Weighted clusters for the mixed-field Ising model on the pendant-spin diamond lattice, J = (1, −0.8), g = 3, h = 0.3

Spins 1/2 with Pauli matrices X, Y, Z sit on the infinite diamond lattice with one extra site hanging from every site. Its 3D cell has four sites (A1, A2, B1, B2), and A2(1,0,0) is A2 shifted by (1,0,0) cells. Each cell's six bonds form two symmetry classes:
class 1, J₁ = 1: A1–A2, A1–A2(1,0,0), A1–A2(0,1,0), A1–A2(0,0,−1) (making a connected net)
class 2, J₂ = −0.8: A1–B1, A2–B2 (to the pendant sites, making dimers)
H = Σ J ZᵢZⱼ − h Σ Xᵢ − g Σ Zᵢ counts each bond once, with g = 3 and h = 0.3. Bound the ground-state energy per site, e.

Bounds are rounded outwards (lower ones down, upper ones up). Gaps and percentages come from the printed numbers.

Let z₁, z₂ be the means of ⟨ZZ⟩ over each class, x(A), x(B) those of ⟨X⟩ over each letter's sites and m(A), m(B) those of ⟨Z⟩ over each letter's sites. Then e = z₁ − 0.4 z₂ − 0.15 x(A) − 0.15 x(B) − 1.5 m(A) − 1.5 m(B). A site's X term anticommutes with its half of its bonds plus its Z term, of norm 5.4 at an A site and 3.4 at a B site. Their squares add, so e ≥ −(1/2)√(0.3² + 5.4²) − (1/2)√(0.3² + 3.4²) ≥ −4.4108.

Any state bounds e from above. These repeat a unit along the given cell vectors, perhaps with commuting or disjoint gates on top, so that interval arithmetic can evaluate them on the infinite lattice.
optimized unit | repeated by | e ≤
four unentangled spins | (1,0,0) (0,1,0) (0,0,1) | −2.5493
four spins with 6 commuting gates exp(−iθSᶻSᶻ), one a bond, in local axes | (1,0,0) (0,1,0) (0,0,1) | −2.5497
one 16-site cluster | (1,0,0) (1,−2,0) (0,1,2) | −2.5496
one 16-site cluster joined by two 4-site gates | (1,0,0) (1,−2,0) (0,1,2) | −2.5497

For Anderson's cluster bound, spread one cell's total couplings, 4 for z₁, −1.6 for z₂, −0.6 for x(A), −0.6 for x(B), −6 for m(A) and −6 for m(B), over the matching terms in a cluster, to make an operator W. Averaged over its symmetry copies, ⟨W⟩ = 4e in the ground state, so e ≥ λ/4 for its lowest eigenvalue λ. The weights can be tuned, and other terms added with weights that cancel over equivalent places, since neither changes that average. These are five of 30 clusters tried with tuned weights, each the best trade-off of bound and simplicity in its size range:
I, A1 with four of its five neighbours: A1, B1, A2(1,0,0), A2(0,1,0), A2(0,0,−1)
II, A1 with its five neighbours: A1, B1, A2, A2(1,0,0), A2(0,1,0), A2(0,0,−1)
III, a class-2 bond with three of its four neighbours and three further sites: A1, B1, A2(1,0,0), A2(0,1,0), A2(0,0,−1), A1(1,0,0), A1(0,1,0), A1(0,0,−1)
IV, a class-1 bond with its eight neighbours: A1, A2, B1, B2, A1(−1,0,0), A1(0,−1,0), A1(0,0,1), A2(1,0,0), A2(0,1,0), A2(0,0,−1)
V, a class-1 hexagon with six of its 18 neighbours: A1, A2, A1(−1,0,0), A2(−1,1,0), A1(−1,1,0), A2(0,1,0), B1, B2, B1(−1,0,0), B2(0,1,0), B1(−1,1,0), B2(−1,1,0)

The table has certified lower bounds on e, with the number of free weights in brackets. The gap is from a row's best bound to the best trial state's energy, relative to that energy's magnitude, 2.5497.
cluster | sites | bonds by class | equal weights | tuned weights | added pair terms | added three-site terms | gap | seconds
I | 5 | 3+1 | −2.8663 | −2.5575 (2) | −2.5575 (3) | none free | 0.31% | <0.1
II | 6 | 4+1 | −3.0150 | −2.5543 (2) | −2.5543 (3) | none free | 0.18% | 0.1
III | 8 | 6+1 | −3.1280 | −2.5528 (5) | −2.5515 (20) | −2.5512 (72) | 0.059% | 2
IV | 10 | 7+2 | −2.7937 | −2.5511 (3) | −2.5505 (17) | −2.5505 (69) | 0.031% | 10
V | 12 | 6+6 | −2.5551 | none free | none free | not run | 0.21% | 1
On IV, tuned weights close 99% of the gap from −2.7937, added pair terms 0.25% and added three-site terms none.

Number the sites of II from 1 to 6. Each row's terms share its weight evenly.
for | terms | equal weight | mean in a ground state of that W | tuned weight
z₁ | 1–3, 1–4, 1–5, 1–6 | 4 | −0.994 | 4
z₂ | 1–2 | −1.6 | −0.986 | −1.6
x(A) | 1 | −0.12 | 0.100 | −0.34
x(A) | 3, 4, 5, 6 | −0.48 | 0.055 | −0.26
x(B) | 2 | −0.6 | 0.135 | −0.6
m(A) | 1 | −1.2 | −0.995 | −2.23
m(A) | 3, 4, 5, 6 | −4.8 | 0.999 | −3.77
m(B) | 2 | −6 | 0.991 | −6
Equal weights let m(A) be −0.995 on site 1 but 0.999 on the equivalent site 3. Tuning gives these two terms the weights −2.2 and −0.94, and both means become 0.280 in a mixture of the tuned W's lowest states. With these rounded weights, interval Cholesky factorization proves W ≥ −10.2178, so e ≥ −2.5545. The table's −2.5543 comes from a separate certificate, with the weights tuned to seven decimals.

The best lower bound is the table's entry for IV with added pair terms, whose certificate isn't printed. So −2.5505 ≤ e ≤ −2.5497. Diagonalizing 16 sites with periods (1,1,1) (1,−1,1) (1,−1,−1) gives an uncertified −2.5504.

Retuning cluster IV, without added terms, at other values of g gives these bounds, beside some of its uncertified means:
g | e ≥ | m(A) | m(B)
0 | −1.4320 | 0.00 | 0.00
1 | −1.5530 | 0.003 | 0.77
2 | −2.0241 | 0.01 | 0.98
4 | −3.4304 | 0.95 | 1.00
5 | −4.4163 | 0.99 | 1.00
7 | −6.4088 | 1.00 | 1.00
Used as a trial state at another g, the original ground state has energy e + (−0.5 m(A) − 0.5 m(B))(g − 3), which can't be below that row's bound. Since e ≤ −2.5497, g = 4 gives 0.5 m(A) + 0.5 m(B) ≤ (−3.4304 + 2.5497)/(−1) ≤ 0.881 and g = 2 gives 0.5 m(A) + 0.5 m(B) ≥ (−2.0241 + 2.5497)/1 ≥ 0.525.